Partition function of an Ising antiferromagnet on a sawtooth ring of 9 triangles

Spins σ = ±1 on sites a to r have H = −ΣJσσ′ over 27 bonds.
J = −1: ab, ac, aq, ar, cd, ce, de, ef, eg, gi, hi, ik, km, mn, mo, no, oq, qr
J = −2: bc, fg, gh, ij, jk, kl, lm, op, pq
Bound ln Z at kT = 2.

Bounds are rounded outwards (lower ones down, upper ones up), and the gaps between them come from the printed numbers.

As a trial state, keep only the tree aq, ar, bc, ce, de, eg, fg, gh, hi, ij, jk, kl, lm, mn, no, op, pq. Correlations multiply along it, with t₁ = tanh(1/2) = 0.4621 and t₂ = tanh(1) = 0.7616, so the other bonds' J⟨σσ⟩ are: ab via qponmlkjihgec, −t₁⁶t₂⁸; ac via qponmlkjihge, t₁⁶t₂⁷; cd via e, −t₁²; ef via g, −t₁t₂; gi via h, −t₁t₂; ik via j, −t₂²; km via l, −t₂²; mo via n, −t₁²; oq via p, −t₂²; qr via a, −t₁². Gibbs–Bogoliubov adds (−3t₁² − 2t₁t₂ − 3t₂² + t₁⁶t₂⁷ − t₁⁶t₂⁸)/T to 18 ln 2 + 8 ln cosh(1/2) + 9 ln cosh(1), so ln Z ≥ 15.799. Retuning the tree's correlations gives 16.191, with hi moving most, to −0.13.

If a random tree contains each bond with probability ρ, then H is the mean of tree models with couplings J/ρ, and convexity bounds ln Z from above. With the two trees
ab, ar, bc, cd, ce, eg, fg, gh, gi, ik, jk, km, lm, mo, no, op, oq
ac, aq, bc, cd, de, ef, fg, gh, hi, ij, jk, kl, lm, mn, op, pq, qr
equally likely, ln Z ≤ 18 ln 2 + (29/2) ln cosh(1) + ln cosh(1/2) + (3/2) ln cosh(2) ≤ 20.875. Weighting all spanning trees by Π|J| makes ρ = |J| times the effective resistance: 24/53 on ik, km, oq; 141/265 on ac, eg, gi; 151/265 on ab, ef, hi; 278/477 on aq, ce, mo; 308/477 on ar, cd, de, mn, no, qr; 77/106 on ij, jk, kl, lm, op, pq; 208/265 on bc, fg, gh. That gives 20.817.

Any n sites can hold Σρ ≤ n − 1, and within that limit the best ρ evens out |J|/ρ. Taking the densest part each time, and then contracting it, gives the bonds among i, j, k, l, m, with Σ|J| = 10 for four tree bonds; then op, oq, pq, with Σ|J| = 5 for two tree bonds; then ef, eg, fg, gh, gi, hi, with Σ|J| = 8 for four tree bonds; then ab, ac, bc, with Σ|J| = 4 for two tree bonds; then the rest, with Σ|J| = 9 for five tree bonds. So ln Z ≤ 18 ln 2 + 6 ln cosh(5/4) + 6 ln cosh(1) + 5 ln cosh(9/10) ≤ 20.693, whatever the signs.

Splitting Z by the relative signs of some spins merges them into one, which feels the sum of their fields. Each line bounds one branch's ln Z with its own best ρ, after any constant ΣJσσ′/T among the merged spins.
i = j: field −g − h − 3k; −1 + 17 ln 2 + ln cosh(3/2) + 4 ln cosh(5/4) + 6 ln cosh(1) + 5 ln cosh(9/10) ≤ 18.58375
i = −j: field −g − h + k; 1 + 17 ln 2 + 4 ln cosh(5/4) + 6 ln cosh(1) + 6 ln cosh(5/6) ≤ 19.80833
i = j = h: field −3g − 3k; −3/2 + 16 ln 2 + 2 ln cosh(3/2) + 4 ln cosh(5/4) + 4 ln cosh(1) + 5 ln cosh(9/10) ≤ 17.3785
i = j = −h: field g − 3k; −1/2 + 16 ln 2 + ln cosh(3/2) + 4 ln cosh(5/4) + 4 ln cosh(1) + 6 ln cosh(5/6) ≤ 17.6031
i = −j = h: field −3g + k; 1/2 + 16 ln 2 + ln cosh(3/2) + 4 ln cosh(5/4) + 4 ln cosh(1) + 6 ln cosh(5/6) ≤ 18.6031
i = −j = −h: field g + k; 3/2 + 16 ln 2 + 4 ln cosh(5/4) + 4 ln cosh(1) + 7 ln cosh(11/14) ≤ 18.8378
The table sums Z over these branches and those of further splits, giving each its own retuned tree for the lower bound. The spins are picked greedily for the upper bound, in an untimed search. Gaps are relative to ln Z − 18 ln 2, which by enumeration is 4.285.
spins merged | ln Z ≥ | ln Z ≤ | gap | time
ij | 16.232 | 20.066 | 89% | 0.2 s
ijh | 16.287 | 19.677 | 79% | 0.3 s
ijhf | 16.307 | 19.685 | 79% | 0.5 s
ijhfg | 16.346 | 19.147 | 65% | 0.9 s
ijhfgl | 16.362 | 19.142 | 65% | 2 s
ijhfglk | 16.388 | 18.551 | 50% | 3 s
ijhfglkn | 16.453 | 18.541 | 49% | 6 s

Of nine rings of 3 bonds, all are frustrated. Enumeration gives the levels −18 (×216), −16 (×1620), −14 (×4914), −12 (×8560), … and ln Z = 16.762. Bethe's choice ρ = 1 gives 18.543, which the bounds already show to be too high. At other temperatures, without branching, ln Z is bounded as follows.
T | tree ≥ | exact | reweighted ≤
8 | 12.78 | 12.86 | 13.08
4 | 13.59 | 13.82 | 14.80
1 | 23.40 | 24.31 | 36.98
1/2 | 40.32 | 41.51 | 72.70